Band minimum with Rashba spin–orbit coupling, in a rectangular lattice with plane group p2mg

A spin-½ particle in the infinite plane has H = p² + 0.5 p₁σy − 0.5 p₂σx + V, where p₁ and p₂ are the components of −i∇ along ∇x and across it (on the side of ∇y), and

V = −C₁ − 0.5 C₂
C₁ = sin x sin y
C₂ = cos 2x cos y

The coordinates are the phases bᵢ·r of the cell's reciprocal basis, so ∇² = ∂x² + 2∂y², with energies in units of ħ²b₁²/2m. Reciprocal vectors G = (h, j) have integer entries, and |G|² = h² + 2j². Bound its least energy E₁ over all Bloch vectors.

Bounds are rounded outwards (lower ones down, upper ones up), and squared distances are rounded up. Percentages come from the printed numbers.

Term by term V ≥ −(1×1 + 0.5×1) = −1.5, and subdividing the cell proves V ≥ v = −1.12. First bound E₀, the least energy of p² + V, whose eigenfunction is positive and so fully symmetric.

function | t = p² | mean square
f₁ = 1 | 0 | 1
f₂ = sin x sin y | 3 | 1/4
f₃ = cos 2x | 4 | 1/2
f₄ = cos 2x cos y | 6 | 1/4
f₅ = cos 2y | 8 | 1/2
f₆ = sin x sin 2y | 9 | 1/4
f₇ = cos 2x cos 2y | 12 | 1/4
f₈ = sin 3x sin 2y | 17 | 1/4

C₁f₁ = f₂
C₂f₁ = f₄
Vf₁ = −f₂ − 0.5 f₄
C₁f₂ = (1/4) f₁ − (1/4) f₃ − (1/4) f₅ + (1/4) f₇
C₂f₂ = −(1/4) f₆ + (1/4) f₈
Vf₂ = −0.25 f₁ + 0.25 f₃ + 0.25 f₅ + 0.125 f₆ − 0.25 f₇ − 0.125 f₈

Orthogonal to f₁ and f₂, p² + V ≥ t + v ≥ 2 − 1.12 = 0.88. So E = −0.096 is a lower bound if the Schur complement of p² + V − E on f₁ and f₂ is nonnegative. Each other function lowers that by at most the product of its couplings over t + v − E, which leaves [[a, b], [b, c]], with
a = 0.096 − 0.0625/4.976 ≥ 0.0834
c = 0.774 − 0.03125/2.976 − 0.03125/6.976 − (1/256)/7.976 − 0.015625/10.976 − (1/256)/15.976 ≥ 0.7568
b = −0.25
As a > 0 and ac ≥ b², E₀ ≥ −0.096. From above, f₁ + u f₂ has energy (−0.5 u + 0.75 u²)/(1 + 0.25 u²), and u = 0.32 gives E₀ ≤ −0.081. More functions give −0.09254 ≤ E₀ ≤ −0.09253.

Without V the least energy is min [p² − 0.5 |p|] = −0.0625, so E₁ ≥ −1.1825. Multiplying the minimizing spinor plane wave by that eigenfunction gives E₁ ≤ E₀ − 0.0625 ≤ −0.1550. Completing squares, H = (p₁ + 0.25σy)² + (p₂ − 0.25σx)² − 0.125 + V. A gauge field, even a matrix one, can't bring the kinetic energy below that of the spinor's modulus, so this diamagnetic inequality gives E₁ ≥ E₀ − 0.125 ≥ −0.2176. Or give a share s of p² to the spin terms and the rest to V, and add the two parts' least energies. These rows include the best of s = 0.1, 0.2, …, 0.9:

s | spin part ≥ | lattice part ≥ | E₁ ≥
0.3 | −0.2084 | −0.1306 | −0.3390
0.5 | −0.1250 | −0.1786 | −0.3036
0.7 | −0.0893 | −0.2775 | −0.3668

V's symmetries, with the spin turned to match, and time reversal leave 1/4 of the zone, a quadrilateral with corners Γ = (0, 0), X = (1/2, 0), Y = (0, 1/2) and S = (1/2, 1/2). Keep 86 spinor waves, and use H ≥ p² − 0.5 |p| − 1.12 on the rest, with |p| ≥ |G| − max |k|, in a Schur complement at energy 0.8, to get a lower matrix. Cut the domain into cells, and let μ be the lower matrix's least eigenvalue at k, which is at most the lowest band there. For any point c, μ − |k − c|² is concave in k, so its least value at the corners bounds the whole cell. With rounded entries, eight triangles give E₁ ≥ −0.1783:

corners | μ there | c | squared distance to c | least difference
Γ, Y, (1/4, 1/4) | −0.1002, 0.0248, −0.1271 | (0.05, 0.19) | 0.0747, 0.1947, 0.0472 | −0.1749
Γ, (1/4, 0), (1/8, 1/8) | −0.1002, −0.1599, −0.1573 | (0.19, 0.06) | 0.0433, 0.0108, 0.0127 | −0.1707
(1/8, 1/8), (1/4, 0), (1/4, 1/4) | −0.1573, −0.1599, −0.1271 | (0.25, 0.09) | 0.0181, 0.0162, 0.0512 | −0.1783
(1/4, 0), (3/8, 1/8), (1/4, 1/8) | −0.1599, −0.1340, −0.1561 | (0.25, 0.05) | 0.0050, 0.0269, 0.0113 | −0.1674
(1/4, 0), X, (3/8, 1/8) | −0.1599, −0.1015, −0.1340 | (0.28, 0.03) | 0.0027, 0.0502, 0.0271 | −0.1626
(1/4, 1/8), (3/8, 1/8), (1/4, 1/4) | −0.1561, −0.1340, −0.1271 | (0.25, 0.13) | 0.0001, 0.0157, 0.0288 | −0.1562
(1/4, 1/4), Y, S | −0.1271, 0.0248, 0.1778 | (0.23, 0.27) | 0.0012, 0.1587, 0.1787 | −0.1339
(1/4, 1/4), X, S | −0.1271, −0.1015, 0.1778 | (0.36, 0.14) | 0.0363, 0.0588, 0.2788 | −0.1634

Ritz's value at about (0.252, 0), found by the bisection below, gives E₁ ≤ −0.159888. The slack is the distance to the best upper bound, as a share of E₀ − E₁ ≈ 0.0674. Now bisect the worst cell repeatedly, each half keeping its parent's bound if that is better. Here the corner values and distances aren't rounded.

method | E₁ ≥ | slack | time
diamagnetic | −0.2176 | 86% | –
sharing, s = 0.5 | −0.3036 | 213% | –
two triangles | −0.1877 | 41% | 14 ms
eight triangles | −0.1769 | 25% | 81 ms
30 triangles | −0.1616 | 2.5% | 0.3 s
120 triangles | −0.159894 | 0.0089% | 1.4 s

So −0.159894 ≤ E₁ ≤ −0.159888. At Γ the band is at least −0.1002, so the minimum isn't there. The spin terms gain between 1.07 and 1.08 times what they do without V. At other couplings:

spin–orbit terms times | E₀ − E₁ | without V | a near-best k
0.5 | [0.0167, 0.0168] | 0.0156 | (0.13, 0)
1 | [0.0673, 0.0674] | 0.0625 | (0.25, 0)
1.5 | [0.1525, 0.1527] | 0.1406 | (0.38, 0)